Positive operators on two qubits: is (A + B)² ≥ A²?

X, Y, Z are Pauli matrices, and a string is a product of them. Show that A and B are nonnegative, and decide whether (A + B)² ≥ A², as it would be for numbers.
  (a) A = 9 − 3X₂ − 4Z₁X₂ + 4X₁Z₂; B = 8 − 4X₂ − 3X₁X₂ − 2Z₂
  (b) A = 5 − 3X₂ + Z₁X₂ − X₁Z₂; B = 6 − X₂ + 4X₁X₂ − 3Z₂
  (c) A = 6 − X₂ − 4Z₁X₂ + X₁Z₂; B = 5 + X₂ + 2X₁X₂ + 3Z₂
  (d) A = 7 − 4X₂ + 2Z₁X₂ + X₁Z₂; B = 7 + 3X₂ + X₁X₂ − 3Z₂

Bounds are rounded outwards (lower ones down, upper ones up).

(a) A sum Σ aP of mutually anticommuting strings squares to Σ a², so it is at least −√(Σ a²). Splitting the terms into such groups,
  −3X₂ + 4X₁Z₂ ≥ −√(9 + 16) = −5
  −4Z₁X₂ ≥ −4
and A ≥ 0. Likewise
  −4X₂ − 2Z₂ ≥ −√(16 + 4) = −2√5
  −3X₁X₂ ≥ −3
and B ≥ 5 − 2√5 ≥ 0.52. If A and B commuted, that would settle it. But AB − BA = −36iY₂ + 24iY₁ − 16iZ₁Y₂ − 32iX₁Y₂.

Anticommuting pairs drop out of the symmetric product: AB + BA = 168 + 2X₁ − 120X₂ + 32Z₁ − 64Z₁X₂ + 64X₁Z₂ − 54X₁X₂ − 36Z₂, and B² = 93 + 24X₁ − 64X₂ − 48X₁X₂ − 32Z₂. The question is whether M = (A + B)² − A² = AB + BA + B² = 261 + 2H is nonnegative, where H = 13X₁ − 92X₂ + 16Z₁ − 32Z₁X₂ + 32X₁Z₂ − 51X₁X₂ − 34Z₂.

Take the state (unnormalized, with Z = 1 on ↑):
  5|↑↑⟩ + 4|↑↓⟩ + 2|↓↑⟩ + 3|↓↓⟩ on sites 1 and 2, with ⟨X₁⟩ = 22/27, ⟨Z₁⟩ = ⟨Z₁X₂⟩ = 14/27, ⟨X₂⟩ = 26/27, ⟨Z₂⟩ = 2/27, ⟨X₁X₂⟩ = 23/27, ⟨X₁Z₂⟩ = −2/27
This gives ⟨H⟩ = 13·(22/27) − 92·(26/27) + 16·(14/27) − 32·(14/27) + 32·(−2/27) − 51·(23/27) − 34·(2/27) = −3635/27 ≤ −134.6296. Then ⟨M⟩ = 261 + 2·(−3635/27) = −223/27 ≤ −8.2592, so the inequality is false. M's least eigenvalue (uncertified) is about −8.581.

(b) Grouping the terms,
  −3X₂ − X₁Z₂ ≥ −√(9 + 1) = −√10
  Z₁X₂ ≥ −1
and A ≥ 4 − √10 ≥ 0.83. Likewise
  4X₁X₂ − 3Z₂ ≥ −√(16 + 9) = −5
  −X₂ ≥ −1
and B ≥ 0. But AB − BA = −26iY₂ + 8iY₁ + 6iZ₁Y₂ + 2iX₁Y₂.

Now AB + BA = 66 − 18X₁ − 46X₂ − 2Z₁ + 12Z₁X₂ − 12X₁Z₂ + 40X₁X₂ − 30Z₂, and B² = 62 − 8X₁ − 12X₂ + 48X₁X₂ − 36Z₂. The question is whether M = AB + BA + B² = 128 + 2H is nonnegative, where H = −13X₁ − 29X₂ − Z₁ + 6Z₁X₂ − 6X₁Z₂ + 44X₁X₂ − 33Z₂.

Take these blocks side by side:
  4|↑⟩ − 5|↓⟩ on site 1, with ⟨X₁⟩ = −40/41, ⟨Z₁⟩ = −9/41
  3|↑⟩ + 2|↓⟩ on site 2, with ⟨X₂⟩ = 12/13, ⟨Z₂⟩ = 5/13
A term's mean is the product of its parts' means in the blocks. This gives ⟨H⟩ = −13·(−40/41) − 29·(12/13) + 9/41 + 6·(−9/41)·(12/13) − 6·(−40/41)·(5/13) + 44·(−40/41)·(12/13) − 33·(5/13) ≤ −65.1482. Then ⟨M⟩ ≤ 128 + 2·(−65.1482) = −2.2964, so the inequality is false. M's least eigenvalue is about −2.748.

(c) Grouping the terms,
  −X₂ + X₁Z₂ ≥ −√(1 + 1) = −√2
  −4Z₁X₂ ≥ −4
and A ≥ 2 − √2 ≥ 0.58. Likewise
  2X₁X₂ + 3Z₂ ≥ −√(4 + 9) = −√13
  X₂ ≥ −1
and B ≥ 4 − √13 ≥ 0.39. But AB − BA = 10iY₂ − 16iY₁ + 24iZ₁Y₂ + 2iX₁Y₂.

Now AB + BA = 58 + 2X₁ + 2X₂ − 8Z₁ − 40Z₁X₂ + 10X₁Z₂ + 24X₁X₂ + 36Z₂, and B² = 39 + 4X₁ + 10X₂ + 20X₁X₂ + 30Z₂. The question is whether M = AB + BA + B² = 97 + 2H is nonnegative, where H = 3X₁ + 6X₂ − 4Z₁ − 20Z₁X₂ + 5X₁Z₂ + 22X₁X₂ + 33Z₂.

Take the state:
  4|↑↓⟩ − 2|↓↑⟩ + 3|↓↓⟩ on sites 1 and 2, with ⟨X₁⟩ = 24/29, ⟨Z₁⟩ = 3/29, ⟨X₂⟩ = −12/29, ⟨Z₂⟩ = −21/29, ⟨X₁X₂⟩ = −16/29, ⟨X₁Z₂⟩ = −24/29, ⟨Z₁X₂⟩ = 12/29
This gives ⟨H⟩ = 3·(24/29) + 6·(−12/29) − 4·(3/29) − 20·(12/29) + 5·(−24/29) + 22·(−16/29) + 33·(−21/29) = −1417/29 ≤ −48.8620. Then ⟨M⟩ = 97 + 2·(−1417/29) = −21/29 ≤ −0.7241, so the inequality is false. M's least eigenvalue is about −0.863.

(d) Grouping the terms,
  −4X₂ + X₁Z₂ ≥ −√(16 + 1) = −√17
  2Z₁X₂ ≥ −2
and A ≥ 5 − √17 ≥ 0.87. Likewise
  3X₂ − 3Z₂ ≥ −√(9 + 9) = −3√2
  X₁X₂ ≥ −1
and B ≥ 6 − 3√2 ≥ 1.75. But AB − BA = −22iY₂ + 4iY₁ + 12iZ₁Y₂ + 6iX₁Y₂.

Now AB + BA = 74 − 14X₁ − 14X₂ + 12Z₁ + 28Z₁X₂ + 14X₁Z₂ + 14X₁X₂ − 42Z₂, and B² = 68 + 6X₁ + 42X₂ + 14X₁X₂ − 42Z₂. The question is whether M = AB + BA + B² = 142 + 2H is nonnegative, where H = −4X₁ + 14X₂ + 6Z₁ + 14Z₁X₂ + 7X₁Z₂ + 14X₁X₂ − 42Z₂.

Grouping again,
  −4X₁ + 6Z₁ ≥ −√(16 + 36) = −2√13
  14X₂ + 7X₁Z₂ ≥ −√(196 + 49) = −7√5
  14X₁X₂ + 14Z₁X₂ − 42Z₂ ≥ −√(196 + 196 + 1764) = −14√11
So M ≥ 142 − 14√5 − 28√11 − 4√13 ≥ 3.407, and here the inequality holds. M's least eigenvalue is about 40.907.